Exact dimer ground states of a spin-1 chain with one dimer and a lone spin per cell

Each cell n ∈ ℤ has spins aₙ, bₙ and cₙ of length 1 (ħ = 1), in that order. With Tₙ = aₙ + bₙ,

H = D + λV, D = Σₙ 0.5 Tₙ², V = Σₙ [cₙ·Tₙ₊₁ − cₙ·Tₙ].

Singlets on these dimers have energy 0. Bracket the range −λ₋ ≤ λ ≤ λ₊ in which no state is lower.

Bounds are rounded outwards (lower ones down, upper ones up). Percentages come from the printed bounds.

If C is a spin, or a sum of spins, outside a dimer of total spin T, and has length at most ℓ, then −r T²/2 ≤ C·T ≤ ℓ T²/2, with r = 1 for ℓ = ½ and ℓ + 1 otherwise, the triplet being the worst case. H ≥ 0 as long as each dimer's term in D pays for its terms in λV.

For λ > 0, the terms of V, grouped by dimer, obey cₙ₋₁·Tₙ − cₙ·Tₙ ≥ −(2 + 1) Tₙ²/2, so λ₊ ≥ 1/3. H is also the sum of the translates of

0.5 T₂² + λ[c₁·T₂ − c₂·T₂],

which on c₁…c₂ first turns negative at |λ| = 0.37796 for total spin 1, 0.5774 for 2 and 1.0607 for 3 (and no sooner for any other), so λ₊ ≥ 0.377.

Any state with ⟨λV⟩ < 0 wins once |λ| > ⟨D⟩/|⟨V⟩|. Trial states that gained little or nothing are left out. As a product state that repeats every two cells, couple a₁ with b₁ to a singlet, so that ⟨a₁·b₁⟩ = −2; couple a₂ + b₂ (spin 2) with c₁ to total spin 1, pointing up, so that, for example, ⟨c₁·a₂⟩ = −3/2, ⟨aᶻ₂⟩ = 3/4 and ⟨cᶻ₁⟩ = −1/2; point c₂ up. Per cell this has ⟨D⟩ = 3/2 and ⟨V⟩ = −9/4, so λ₊ ≤ 2/3. The best state of a finite run, with singlets and unpolarized lone spins elsewhere, gives λ₊ ≤ 1/2 on c₁a₂b₂ (total spin 0) and 0.3780 on c₁…c₂ (1). Sharing each term among its copies in a cluster, equally or optimally, gives these lower bounds on λ₊:

best cluster tried of each length | equal shares | optimized | short of 0.378 by | time
c₁…c₂ | 0.3779 | 0.3779 | 0.026% | 0.02 s

So 0.3779 ≤ λ₊ ≤ 0.378. The lower bound comes from the row c₁…c₂, and the upper from the finite run c₁…c₂, by separate certificates that are not printed.

For λ < 0, the terms of −V, grouped by dimer, obey cₙ·Tₙ − cₙ₋₁·Tₙ ≥ −(2 + 1) Tₙ²/2, so λ₋ ≥ 1/3. H is also the sum of the translates of

0.5 T₂² + λ[c₁·T₂ − c₂·T₂],

which on c₁…c₂ first turns negative at |λ| = 0.37796 for total spin 1, 0.5774 for 2 and 1.0607 for 3 (and no sooner for any other), so λ₋ ≥ 0.377.

As a product state that repeats every two cells, couple a₁ with b₁ to a singlet, so that ⟨a₁·b₁⟩ = −2; couple a₂ + b₂ (spin 2) with c₂ to total spin 1, pointing up, so that, for example, ⟨a₂·c₂⟩ = −3/2, ⟨aᶻ₂⟩ = 3/4 and ⟨cᶻ₂⟩ = −1/2; point c₁ up. Per cell this has ⟨D⟩ = 3/2 and ⟨V⟩ = 9/4, so λ₋ ≤ 2/3. Finite runs give λ₋ ≤ 1/2 on a₁b₁c₁ (total spin 0) and 0.3780 on c₁…c₂ (1). Clusters give these lower bounds on λ₋:

best cluster tried of each length | equal shares | optimized | short of 0.378 by | time
c₁…c₂ | 0.3779 | 0.3779 | 0.026% | 0.01 s

So 0.3779 ≤ λ₋ ≤ 0.378. The lower bound comes from the row c₁…c₂, and the upper from the finite run c₁…c₂, by separate certificates that are not printed.